Freezing one spin at a time: a lower bound for a hexagonal prism in the Hubbard model

The 12 sites have one orbital each, and the 18 bonds are 1–2–3–4–5–6, 7–8–9–10–11–12, 1–6, 1–7, 2–8, 3–9, 4–10, 5–11, 6–12 and 7–12. The Hamiltonian is H = −t Σ hᵢⱼ + U Σ nᵢ↑nᵢ↓, where hᵢⱼ = Σσ (c†ᵢσ cⱼσ + h.c.) hops along a bond. Here t = 1 and U = 4, so energies are in units of t.

We bound E₀, the lowest energy of this finite lattice model with six electrons, from below using only 12×12 matrices.

Bounds are rounded outwards (lower ones down, upper ones up, after a tiny safety margin that can shift even round values), unless marked “about”. Gaps and percentages come from the printed numbers.

The one-electron levels are ±3, ±2 (twice), ±1 and 0 (four times), so six free electrons close a shell below a gap of 1.000. Minimizing the one-body part and the interaction separately gives about −14.00. From above, the best determinant found, which breaks spin symmetry with |n↑ − n↓| up to 0.12, gives −11.003 and a Lanczos vector of spin 0 over 48,400 determinants gives E₀ ≤ −12.090, a correlation energy of 1.087.

Every multiplet has a state with three electrons of each spin. Write H = H↑ + H↓, where H↑ has the up spins' one-body terms and half of the interaction. The down electrons don't move in H↑ (a Falicov–Kimball model), so its minimum is found by freezing them on three sites, raising those by 2, and filling the lowest three levels. H↓ has the same minimum. There are 220 patterns, in 12 symmetry classes, and all were bounded in interval arithmetic in <0.01 s. These are the lowest eight and the highest two. A bond is cut if just one of its ends holds a frozen electron.

frozen on | equivalent patterns | bonds cut | moving electrons there | energy ≥
{1, 2, 3} | 12 | 5 | 0.21 | −6.1590
{3, 4, 7} | 24 | 7 | 0.22 | −6.1564
{3, 5, 7} | 12 | 9 | 0.25 | −6.1137
{1, 2, 4} | 24 | 7 | 0.25 | −6.0997
{1, 3, 5} | 4 | 9 | 0.26 | −6.0904
{1, 3, 7} | 24 | 7 | 0.27 | −6.0534
{2, 3, 7} | 24 | 7 | 0.28 | −6.0493
{1, 4, 7} | 12 | 7 | 0.28 | −6.0251
{1, 2, 7} | 24 | 5 | 0.29 | −5.9975
{2, 6, 7} | 12 | 9 | 0.37 | −5.9326

With {1, 2, 3} frozen, the filled levels are −2.754, −1.709 and −1.695, and the next is −0.603. No pattern cuts fewer than its five bonds. Before rounding, the filled levels add up to the table's first energy, so E₀ ≥ 2×(−6.1590) = −12.3180. That closes 88% of the distance from −14.00 to the upper bound and leaves 21% of the correlation energy. A term Σ wᵢ(nᵢ↑ − nᵢ↓) can be moved from one half to the other, but all sites are equivalent and the bound is concave in w, so that gains nothing. For other U and electron numbers N the same steps give:

U | N | a lowest pattern at w = 0 | bonds cut | E₀ ≥ | E₀ ≤ (determinant)
−4 | 6 | {3, 5, 7} | 9 | −19.278 | −17.053
0.5 | 6 | {3, 4, 7} | 7 | −13.653 | −13.624
2 | 6 | {3, 4, 7} | 7 | −12.895 | −12.499
8 | 6 | {1, 2, 3} | 5 | −11.795 | −9.499
16 | 6 | {1, 2, 3} | 5 | −11.429 | −8.749
4 | 2 | {1} | 3 | −5.818 | −5.666
4 | 4 | {1, 7} | 4 | −9.685 | −8.999
4 | 8 | {3, 6, 7, 8} | 10 | −12.699 | −10.771
4 | 10 | {2, 4, 5, 7, 9} | 13 | −11.486 | −9.004
4 | 12 | {2, 4, 6, 7, 9, 11} | 18 | −10.098 | −7.563